The Neumann gap of a polyomino of 15 squares

· · · · A ·
· · B C D ·
· · E F G ·
· H I J K L
M N O · · ·

With ∂ψ/∂n = 0 on the boundary of these 15 unit squares, the continuum −∇² has λ₁ = 0. Bound λ₂. How good are the upper bounds from its area and moments?

Bounds are rounded outwards (lower ones down, upper ones up). Widths and ratios come from the printed bounds.

Let m be the mean of ψ on a square. Over adjacent pairs, Σ(m − m′)² ≤ ∫|∇ψ|², and the variance within the squares is at most ∫|∇ψ|²/π². Adding the variances between and within them gives 1/λ₂ ≤ 1/a + 1/π², where a is the gap of the squares' graph Laplacian.

Dropping CF, DG, IJ, JK and NO leaves a tree. Join every pair of squares by its path. By Cauchy–Schwarz, 15/a is at most the largest total length of the paths through one link.

link | smaller side | sizes | each side's summed distances to it | total length
EF | FGJKL | 5, 10 | 7, 22 | 5×10 + 10×7 + 5×22 = 230
EI | HIMNO | 5, 10 | 7, 22 | 5×10 + 10×7 + 5×22 = 230
BE | ABCD | 4, 11 | 6, 24 | 4×11 + 11×6 + 4×24 = 206
BC | ACD | 3, 12 | 3, 35 | 3×12 + 12×3 + 3×35 = 177
FG | GKL | 3, 12 | 3, 33 | 3×12 + 12×3 + 3×33 = 171
HI | HMN | 3, 12 | 3, 33 | 3×12 + 12×3 + 3×33 = 171
CD | AD | 2, 13 | 1, 47 | 2×13 + 13×1 + 2×47 = 133
GK | KL | 2, 13 | 1, 45 | 2×13 + 13×1 + 2×45 = 129
HN | MN | 2, 13 | 1, 45 | 2×13 + 13×1 + 2×45 = 129
AD | A | 1, 14 | 0, 60 | 14 + 60 = 74
KL | L | 1, 14 | 0, 58 | 14 + 58 = 72
MN | M | 1, 14 | 0, 58 | 14 + 58 = 72
FJ | J | 1, 14 | 0, 38 | 14 + 38 = 52
IO | O | 1, 14 | 0, 38 | 14 + 38 = 52

So a ≥ 3/46 and λ₂ ≥ 0.0647. The full Laplacian has the diagonal (1, 2, 3, 3, 3, 4, 3, 2, 4, 3, 3, 1, 1, 3, 2). With 0.219 taken off it, the pivots are 0.781, 1.78, 2.22, 1.05, 2.02, 2.22, 0.657, 1.78, 1.96, −0.418, 22.5, 0.737, 0.781, 0.859, 0.011. Only J's is negative, so a > 0.219 and λ₂ ≥ 0.214. From above, try a bilinear ψ with these corner values:

  ·   ·   ·   · −16 −15   ·
  ·   ·  −6  −7 −12 −14   ·
  ·   ·  −3  −5  −9 −11   ·
  ·  15   8   0  −6 −10 −12
 24  19  14   7  −5 −10 −12
 24  22  16  14   ·   ·   ·

Summed from A to O, ∫|∇ψ|² = (48 + 52 + 160 + 78 + 570 + 250 + 82 + 370 + 592 + 618 + 124 + 24 + 96 + 220 + 268)/6 = 592, ∫ψ² = (7332 + 1018 + 2530 + 4800 + 276 + 1024 + 2956 + 7240 + 2188 + 336 + 2224 + 4368 + 17868 + 11452 + 5980)/36 = 5966/3 and ∫ψ = 1. Without its mean, ψ gives λ₂ ≤ 0.298. On triangles of diameter h, Crouzeix–Raviart elements with Liu's correction, and conforming linear ones, give these lower and upper bounds:

h | edges | lower | upper | width/upper | time
1 | 101 | 0.238 | 0.299 | 20% | 10 ms
1/2 | 382 | 0.254 | 0.278 | 8.6% | 20 ms
1/4 | 1484 | 0.2612 | 0.2699 | 3.2% | 50 ms
1/8 | 5848 | 0.2637 | 0.2671 | 1.3% | 0.3 s (also bounding λ₃ to λ₆)

From the picture's lower left corner, the centroid is (19/6, 21/10), the variances of x and y are 343/180 and 457/300, and their covariance is 4/5. So 4x + 3y, less its mean, gives λ₂ ≤ 0.395, which is 1.5 times the table's 0.2671. The disc of equal area (Szegő–Weinberger) gives 1.8412²π/15 ≤ 0.711, or 2.7 times.